Ising model on the pyrochlore lattice, with J₁, J₂, J₃, J₄ and J₅

The infinite pyrochlore lattice has sites (0,0,0), (1,1,0), (1,0,1), (0,1,1), repeated with periods (2,2,0), (2,0,2) and (0,2,2), with metric R² = x² + y² + z². Each site has a spin σ = ±1, and H = Σ J σᵢσⱼ, counting each pair once, with couplings labelled by symmetry class.

class | R² | example | pairs per site
1 | 2 | (0,0,0) to (1,1,0) | 3
2 | 6 | (0,0,0) to (2,−1,1) | 6
3 | 8 | (0,0,0) to (−2,2,0), no site at its midpoint | 3
4 | 10 | (0,0,0) to (−3,1,0) | 6
5 | 14 | (0,0,0) to (3,2,1) | 12

Bound the ground-state energy per site, E₀, for (J₁, J₂, J₃, J₄, J₅) = (3, 3, 2, −1, 1), (5, −1, 1, 1, 1) and (3, 3, 1, −2, 1).

With spatial averages C = ⟨σᵢσⱼ⟩, the energy per site is E = 3J₁C₁ + 6J₂C₂ + 3J₃C₃ + 6J₄C₄ + 12J₅C₅. An inequality that holds in every state of a small cluster can be averaged over all the cluster's symmetry images. That makes it a linear constraint on these moments in any configuration, periodic or not. Below, a, b, c, … are the values on a cluster's sites, in order, and brackets give the classes of their pairs. Each step adds a constraint that the last optimum violates, and minimizes E again. The steps were picked from a wider search, with the final certificate known.

For (3, 3, 2, −1, 1), E = 9C₁ + 18C₂ + 6C₃ − 6C₄ + 12C₅. Term by term, E ≥ −51 at the moments (C₁, C₂, C₃, C₄, C₅) = (−1, −1, −1, 1, −1).
On the equilateral triangle a (2,2,0), b (1,0,1), c (3,1,2) [all pairs in class 2], ⟨(a+b+c)²⟩ = 3 + 6C₂ ≥ 1, as the sum is odd, so L₁ = 1 + 3C₂ ≥ 0. It was −2 at the last optimum; now linear programming gives E ≥ −39 at (−1, −1/3, −1, 1, −1).
On the equilateral triangle a (3,1,−2), b (0,0,0), c (2,3,1) [all pairs in class 5], (a+b+c)² ≥ 1 gives L₂ = 1 + 3C₅ ≥ 0. It was −2; now E ≥ −31 at (−1, −1/3, −1, 1, −1/3).
On (0,0,0), (1,1,0), (1,0,1) [all pairs in class 1], (a+b+c)² ≥ 1 gives L₃ = 1 + 3C₁ ≥ 0. It was −2; now E ≥ −25 at (−1/3, −1/3, −1, 1, −1/3).
On (0,0,0), (−1,3,0), (−3,0,1) [ab, ac in class 4; bc in 5], (b+c−a)² ≥ 1 gives L₄ = 1 − 2C₄ + C₅ ≥ 0. It was −4/3; now E ≥ −21 at (−1/3, −1/3, −1, 1/3, −1/3).
On (0,0,0), (−2,2,0), (−2,0,2) [all pairs in class 3], (a+b+c)² ≥ 1 gives L₅ = 1 + 3C₃ ≥ 0. It was −2; now E ≥ −17 at (−1/3, −1/3, −1/3, 1/3, −1/3).
On a (0,−1,−1), b (0,0,0), c (1,1,0), d (−1,2,1), e (−2,0,2) [ab, bc in 1; ac, bd, cd, de in 2; be in 3; ad, ae, ce in 5], ⟨(a+b+c+d+e)²⟩ = 5 + 4C₁ + 8C₂ + 2C₃ + 6C₅ ≥ 1, so L₆ = 2 + 2C₁ + 4C₂ + C₃ + 3C₅ ≥ 0. It was −4/3; now E ≥ −13 at (−1/3, −1/3, −1/3, 5/9, 1/9).
On a (1,1,0), b (2,2,0), c (1,0,1), d (2,0,2), e (0,2,2) [ab, ac, cd in 1; ad, ae, bc, ce in 2; bd, be, de in 3], ⟨(a+b+c+d+e)²⟩ = 5 + 6C₁ + 8C₂ + 6C₃ ≥ 1, so L₇ = 2 + 3C₁ + 4C₂ + 3C₃ ≥ 0. It was −4/3; now E ≥ −35/3 at (−1/3, −1/3, 1/9, 13/27, −1/27).
On a (1,1,0), b (2,2,0), c (1,0,1), d (3,2,1), e (2,0,2), f (3,1,2), g (0,3,3) [ab, ac, bd, ce, df, ef in 1; ad, ae, bc, bf, cf, de in 2; af, be, cd in 3; ag, bg, cg, dg, eg, fg in 5], ⟨(a+b+c+d+e+f+g)²⟩ = 7 + 12C₁ + 12C₂ + 6C₃ + 12C₅ ≥ 1, so L₈ = 1 + 2C₁ + 2C₂ + C₃ + 2C₅ ≥ 0. It was −8/27; now E ≥ −11 at (1/9, −1/3, −1/3, 4/9, −1/9).
The certificate is E + 11 = 3L₁ + 3L₄ + (1/2)L₅ + (9/2)L₈, in which no term is negative. From above, a search of periodic cells suggests σ = −1 only where y ≡ 0, 1 mod 4 (8-site cell). Per cell 8 of 24, 32 of 48, 16 of 24, 16 of 48 and 64 of 96 pairs are antiparallel, and the moments are (1/3, −1/3, −1/3, 1/3, −1/3), so E₀ = −11.
Relative to the ordering energy (a uniformly random configuration’s energy minus this one’s), 11, the gap went 364%, 255%, 182%, 127%, 91%, 55%, 18%, 6.1%, 0, and dropping one constraint reopens it to 18% (L₁), 36% (L₄), 6.1% (L₅) or 6.1% (L₈). The simpler choice of σ = −1 only where z ≡ 1 mod 2 (4-site cell) has moments (−1/3, −1/3, 1, −1/3, −1/3), so the certificate's nonzero terms are L₄ = 4/3 and L₅ = 4, and it lies 3·(4/3) + (1/2)·4 = 6 above the lower bound.

For (5, −1, 1, 1, 1), E = 15C₁ − 6C₂ + 3C₃ + 6C₄ + 12C₅. With L₁ to L₈, E ≥ −22 at (−1/3, 1, −1/3, −1, −1/3).
On (2,2,0), (0,1,1), (2,0,2) [ab, bc in 2; ac in 3], (a−b+c)² ≥ 1 gives L₉ = 1 − 2C₂ + C₃ ≥ 0. It was −4/3; now E ≥ −18 at (−1/3, 1, 1, −1, −1/3).
On the sites of L₄, (a+b+c)² ≥ 1 gives L₁₀ = 1 + 2C₄ + C₅ ≥ 0. It was −4/3; now E ≥ −14 at (−1/3, 1, 1, −1/3, −1/3).
On (0,0,0), (1,1,0), (2,−1,1) [ab in 1; ac, bc in 2], (a+b−c)² ≥ 1 gives L₁₁ = 1 + C₁ − 2C₂ ≥ 0. It was −4/3, but (−1/3, 1/3, −1/3, −1/3, −1/3) still reaches −14.
On a (2,−2,0), b (3,−1,0), c (0,0,0), d (1,1,0), e (0,1,1) [ab, cd, ce, de in 1; ac, bd in 3; ad, bc in 4; ae, be in 5], ⟨(a+b+c+d+e)²⟩ = 5 + 8C₁ + 4C₃ + 4C₄ + 4C₅ ≥ 1, so L₁₂ = 1 + 2C₁ + C₃ + C₄ + C₅ ≥ 0. It was −2/3; now E ≥ −12 at (−1/3, 1/3, 1/3, −1/3, −1/3).
On a (4,0,0), b (1,1,0), c (1,0,1), d (3,2,1), e (3,1,2) [bc, de in 1; ad, ae, bd, ce in 2; be, cd in 3; ab, ac in 4], ⟨(a+b+c−d−e)²⟩ = 5 + 4C₁ − 8C₂ − 4C₃ + 4C₄ ≥ 1, so L₁₃ = 1 + C₁ − 2C₂ − C₃ + C₄ ≥ 0. It was −2/3; now E ≥ −11 at (−1/3, 1/3, 0, 0, −1/3).
On a (2,0,−2), b (3,1,−2), c (3,0,−1), d (0,0,0), e (3,3,0), f (1,0,1), g (0,1,1), k (3,2,1), l (2,3,1), add these lines, whose means follow the arrows:
  ab + ac + bc + df + dg + ek + el + fg + kl → 9C₁
  cf + ck + fk → 3C₃
  af + bk + cd + ce + fl + gk → 6C₄
  ae + ag + ak + bd + bf + bl + cg + cl + dk + dl + ef + eg → 12C₅
Over 2⁹ states the least sum is −6, so L₁₄ = 2 + 3C₁ + C₃ + 2C₄ + 4C₅ ≥ 0. It was −1/3; now E ≥ −10 at (−1/3, 1/3, −1/3, 1/3, −1/3).
The certificate is E + 10 = L₃ + 3L₁₁ + 3L₁₄. Take σ = −1 only at (1,1,−4), (0,1,−3), (1,−1,−2), (3,1,−2), (1,3,−2), (1,−2,−1), (4,−1,−1), (3,0,−1), (−2,1,−1), (1,2,−1), (4,3,−1), (3,4,−1), (2,−2,0), (−1,−1,0), (−4,0,0), (0,0,0), (−3,1,0), (5,1,0), (2,2,0), (−1,3,0), (0,4,0), (1,−4,1), (0,−3,1), (−2,−1,1), (2,−1,1), (5,0,1), (0,1,1), (−1,2,1), (2,3,1), (0,5,1), (0,−2,2), (1,−1,2), (−2,0,2), (3,1,2), (4,2,2), (−3,3,2), (1,3,2), (−2,4,2), (2,−3,3), (−1,0,3), (2,1,3), (5,2,3), (0,3,3), (−1,4,3), (3,4,3), (2,5,3), (−1,−1,4), (3,−1,4), (4,0,4), (−2,2,4), (2,2,4), (3,3,4), (1,0,5), (0,1,5), with periods (6,6,0), (6,0,6), (0,6,6) (108-site cell). Per cell 216 of 324, 224 of 648, 176 of 324, 336 of 648 and 768 of 1296 pairs are antiparallel, and the moments are (−1/3, 25/81, −7/81, −1/27, −5/27), so −10 ≤ E₀ ≤ −86/9. The gap, 3·(4/81) + 3·(8/81) = 4/9, comes from L₁₁ = 4/81 and L₁₄ = 8/81. The search did not close it.
Relative to the ordering energy, 86/9, the gap went 130%, 88%, 47%, 47%, 26%, 15%, 4.7%, and dropping one constraint widens it to 13% (L₃), 13% (L₁₁) or 15% (L₁₄). The simpler choice of σ = −1 only at (1,−1,−2), (2,0,−2), (−1,1,−2), (1,−2,−1), (3,0,−1), (−2,1,−1), (1,2,−1), (0,3,−1), (2,−2,0), (−1,−1,0), (0,0,0), (5,1,0), (2,2,0), (−1,3,0), (3,3,0), (−2,−1,1), (2,−1,1), (0,1,1), (4,1,1), (−1,2,1), (1,4,1), (0,5,1), (0,−2,2), (1,−1,2), (−2,0,2), (3,1,2), (1,3,2), (−1,0,3), (2,1,3), (0,3,3), (1,1,4), (0,1,5), with periods (4,4,4), (4,−4,4), (−4,4,4) (64-site cell) has moments (−1/3, 3/16, 5/48, −1/8, −1/6), so the certificate's nonzero terms are L₁₁ = 7/24 and L₁₄ = 3/16, and it lies 3·(7/24) + 3·(3/16) = 23/16 above the lower bound.

For (3, 3, 1, −2, 1), E = 9C₁ + 18C₂ + 3C₃ − 12C₄ + 12C₅. With L₁ to L₁₄, E ≥ −14 at (−1/3, −1/3, 1/9, 5/9, 1/9).
On a (3,0,−1), b (2,1,−1), c (3,−1,0), d (4,0,0), e (1,1,0), f (2,2,0), g (2,−1,1), k (1,0,1), l (0,1,1), m (4,1,1), o (3,2,1), p (2,3,1), r (2,0,2), s (3,1,2), t (0,2,2), u (1,3,2), v (2,1,3), w (1,2,3), add:
  4(ef + ek + fo + kr + os + rs) + 2(ab + cg + dm + lt + pu + vw) + ac + ad + be + bf + cd + el + fp + gk + gr + kl + mo + ms + op + rv + sv + tu + tw + uw → 54C₁
  4(ae + af + ck + cr + do + ds + et + fu + kt + ou + rw + sw) + 3(bk + bo + eg + ep + fl + fm + gs + kv + lr + mr + ov + ps) + ag + am + bc + bd + cm + dg + lu + lw + pt + pw + tv + uv → 96C₂
  −2(es + fr + ko) → −6C₃
  −5(ar + as + cf + co + de + dk + ew + fw + ku + ot + ru + st) − 6(br + bs + em + ev + fg + fv + go + km + kp + lo + ls + pr) → −132C₄
  5(al + ap + bt + bu + cl + cv + dp + dv + gt + gw + mu + mw) → 60C₅
Over 2¹⁸ states the least sum is −96, so L₁₅ = 16 + 9C₁ + 16C₂ − C₃ − 22C₄ + 10C₅ ≥ 0. It was −32/9; now E ≥ −818/63 at (1/189, −1/3, −43/189, 89/189, −11/189).
On a cluster of 19 sites, optimized weights (not listed), checked on all 2¹⁹ states, give L₁₆ = 46 + 6C₁ + 54C₂ − 57C₄ + 27C₅ ≥ 0. It was −8/21; now E ≥ −194/15 at (−1/75, −1/3, −47/225, 7/15, −11/225).
The certificate is E + 194/15 = (2/5)L₁ + (16/5)L₈ + (1/5)L₁₅ + (2/15)L₁₆. Take σ = −1 only at (0,−2,−2), (2,0,−2), (1,3,−2), (0,0,0), (1,1,0), (−2,2,0), (2,2,0), (−1,3,0), (3,3,0), (0,4,0), (1,5,0), (2,−1,1), (0,1,1), (3,2,1), (1,4,1), (1,−2,3), (0,−1,3), (−1,0,3), (3,0,3), (−2,1,3), (2,1,3), (1,2,3), (0,3,3), (1,1,4), with periods (4,4,0), (4,−4,0), (2,0,6) (48-site cell). Per cell 80 of 144, 192 of 288, 80 of 144, 80 of 288 and 288 of 576 pairs are antiparallel, and the moments are (−1/9, −1/3, −1/9, 4/9, 0), so −194/15 ≤ E₀ ≤ −38/3. The gap, (2/15)·2 = 4/15, comes from L₁₆ = 2. The search did not close it.
Relative to the ordering energy, 38/3, the gap went 11%, 2.5%, 2.1%, and dropping one constraint widens it to 4.0% (L₁), 7.0% (L₈), 7.2% (L₁₅) or 2.5% (L₁₆). The simpler choice of σ = −1 only where y ≡ 0, 1 mod 4 (8-site cell) has moments (1/3, −1/3, −1/3, 1/3, −1/3), so the certificate's nonzero terms are L₁₅ = 10/3 and L₁₆ = 2, and it lies (1/5)·(10/3) + (2/15)·2 = 14/15 above the lower bound.

The searches whose results were kept took 3 s.